The Se–H midpoint density in H₃Se⁺ from density matrices under an energy cap

H₃Se⁺ has three equal bonds from Se, spaced evenly about the z axis at the polar angle ∠HSez, one of them in the yz plane. It has Se–H = 1.49 Å and ∠HSez = 57°. Ĥ is the Coulomb Hamiltonian of 8 electrons (28 more are frozen) in 7 orbitals: 7a₁² 5e⁴ 8a₁² of Hartree–Fock (RHF) in cc-pVDZ, and the 3 virtual combinations closest to the STO-3G space. Its rounded integrals define a finite-basis problem, not the continuum one. Energies are in mEh, with totals counted from E(RHF) = −2401.250 Eh. The Fock levels are 7a₁ −1261 (75% on Se), 5e −840 (52% on Se), 8a₁ −743 (85% on Se), 6e 3 (53% on H) and 9a₁ 136 (61% on H). Percentages are uncertified weights of orbitals on sets of like atoms and, below, of vectors in excitations i → a of the RHF determinant (only the largest are listed).

ψ is the lowest of 260 ¹A′ states (in Cs), and A is the Se–H midpoint density, the density of all electrons halfway between those nuclei, averaged over the 3 such bonds (in a₀⁻³). Operators are projected on these states. Enclose ⟨A⟩ in ψ by semidefinite programs over the 365 elements of the one- and two-electron density matrices, given the electron number N, the spin S and an upper bound U on the energy. Bounds are rounded outwards. Widths are taken from the printed bounds; other table entries, intermediate steps and diagnostics use unrounded values.

The one-electron matrix of A has the rounded eigenvalues 0 (×4), 0.0267 (×2), 0.0498, and the frozen electrons add 0.0467. Filling the unrounded ones from either end with 4 pairs gives A₋ = 0.046 ≤ A ≤ A₊ = 0.254. Shell by shell, RHF gives 0.04667 (frozen electrons) + 2×0.03117 (7a₁) + 4×0.02101 (5e) + 2×0.00370 (8a₁) ≈ 0.2004. Every state has ⟨O†O⟩ ≥ 0 for O ~ aa (D), a†a† (Q) and a†a (G), and ⟨O†O + OO†⟩ ≥ 0 for aaa (T1) and a†aa (T2). For O ~ a†a that keep its spin and spatial symmetry, the eigenstate ψ also obeys 11 Brillouin equations ⟨[Ĥ, O]⟩ = 0 (B) and, being the lowest, stability, ⟨[O†, [Ĥ, O]]⟩ ≥ 0 (St). So ⟨A⟩ lies between the extremes of A over all density matrices that pass these tests and have ⟨Ĥ⟩ ≤ U; no gap is needed. With U = −52.40, from full CI, verified dual solutions give these intervals, whose widths are in units of 0.00151, the distance from RHF's 0.20044 to the uncertified true 0.19893:
conditions | largest block | seconds | energy ≥ | ⟨A⟩ | width
D and occupations ≤ 2 | 18 | 0.13 | −1838 | [0.071, 0.254] | 120
DQ | 18 | 0.17 | −106 | [0.180, 0.215] | 23
DQG | 29 | 0.31 | −57.4 | [0.193, 0.204] | 7.3
DQG + B | 29 | 0.29 | −57.4 | [0.1975, 0.1996] | 1.4
DQG + T1 + T2 | 185 | 7.3 | −52.449 | [0.1984, 0.1995] | 0.73
DQG + T1 + T2 + B | 185 | 7.0 | −52.449 | [0.19884, 0.19901] | 0.11

B removes 81% of the DQG width. It cannot raise the energy bound, since the relaxed set is closed under orbital rotations. T1 and T2 take the distance from that bound to U from 5 to 0.049, for which a square-root law predicts a width of 0.011×√(0.049/5) ≈ 0.0011; it is 0.0011. Keeping occupations between 0 and 2, DQG + B gives [0.1973, 0.1997] without D, [0.1961, 0.2000] without Q and [0.1917, 0.2014] without G.

On states of this N and S, with the squares O†O sorted by O's spin, the DQG certificates read, with rounded multipliers, A − 0.193 ⪰ 0.000542(U − Ĥ) + squares, whose mean in ψ includes 57% from singlet G, 18% from singlet Q and 17% from triplet G; and 0.204 − A ⪰ 0.000519(U − Ĥ) + squares, whose mean in ψ includes 55% from singlet G, 20% from singlet Q and 15% from triplet G. DQG's extreme one-electron density matrices (uncertified) differ most in:
element | of A | at the minimum | in ψ | at the maximum
7a₁–9a₁ | 0.0216 | −0.062 | 0.005 | 0.071
5e–6e | 0.0109 | −0.054 | −0.006 | 0.031
8a₁–9a₁ | 0.0074 | −0.042 | −0.028 | 0.006
6e (one orbital) | 0.0057 | 0.043 | 0.034 | 0.035
The minimum has |⟨[Ĥ, O]⟩| = 160 for the rotation of 7a₁ into 9a₁, and a violated doublet T2 condition, led by a†(5e) a(5e) a(9a₁). The maximum has |⟨[Ĥ, O]⟩| = 160 for the rotation of 7a₁ into 9a₁, and a violated doublet T2 condition, led by a†(5e) a(5e) a(9a₁).

Looser caps give these intervals, beside the extremes over genuine states under the same cap:
cap U | all ¹A′ states (uncertified) | DQG | DQG + B | DQG + B + St
none | – | [0.046, 0.254] | [0.086, 0.230] | [0.139, 0.220]
0 (RHF) | [0.181, 0.215] | [0.180, 0.216] | [0.1939, 0.2019] | [0.1939, 0.2019]
−50.8 (CISD) | [0.1959, 0.2019] | [0.192, 0.205] | [0.1974, 0.1997] | [0.1974, 0.1997]
−52.40 (full CI) | [0.19870, 0.19916] | [0.193, 0.204] | [0.1975, 0.1996] | [0.1975, 0.1996]

Under the RHF and CISD caps, DQG + B gives a narrower interval than perfect knowledge of which density matrices belong to states would. With no cap, B and St leave 39% of DQG's interval, and B alone 69%. The RHF value, 0.2004396, is first excluded by DQG + B, and DQG + T1 + T2 + B proves that correlation in this space lowers ⟨A⟩ by 0.00142 to 0.00160 a₀⁻³.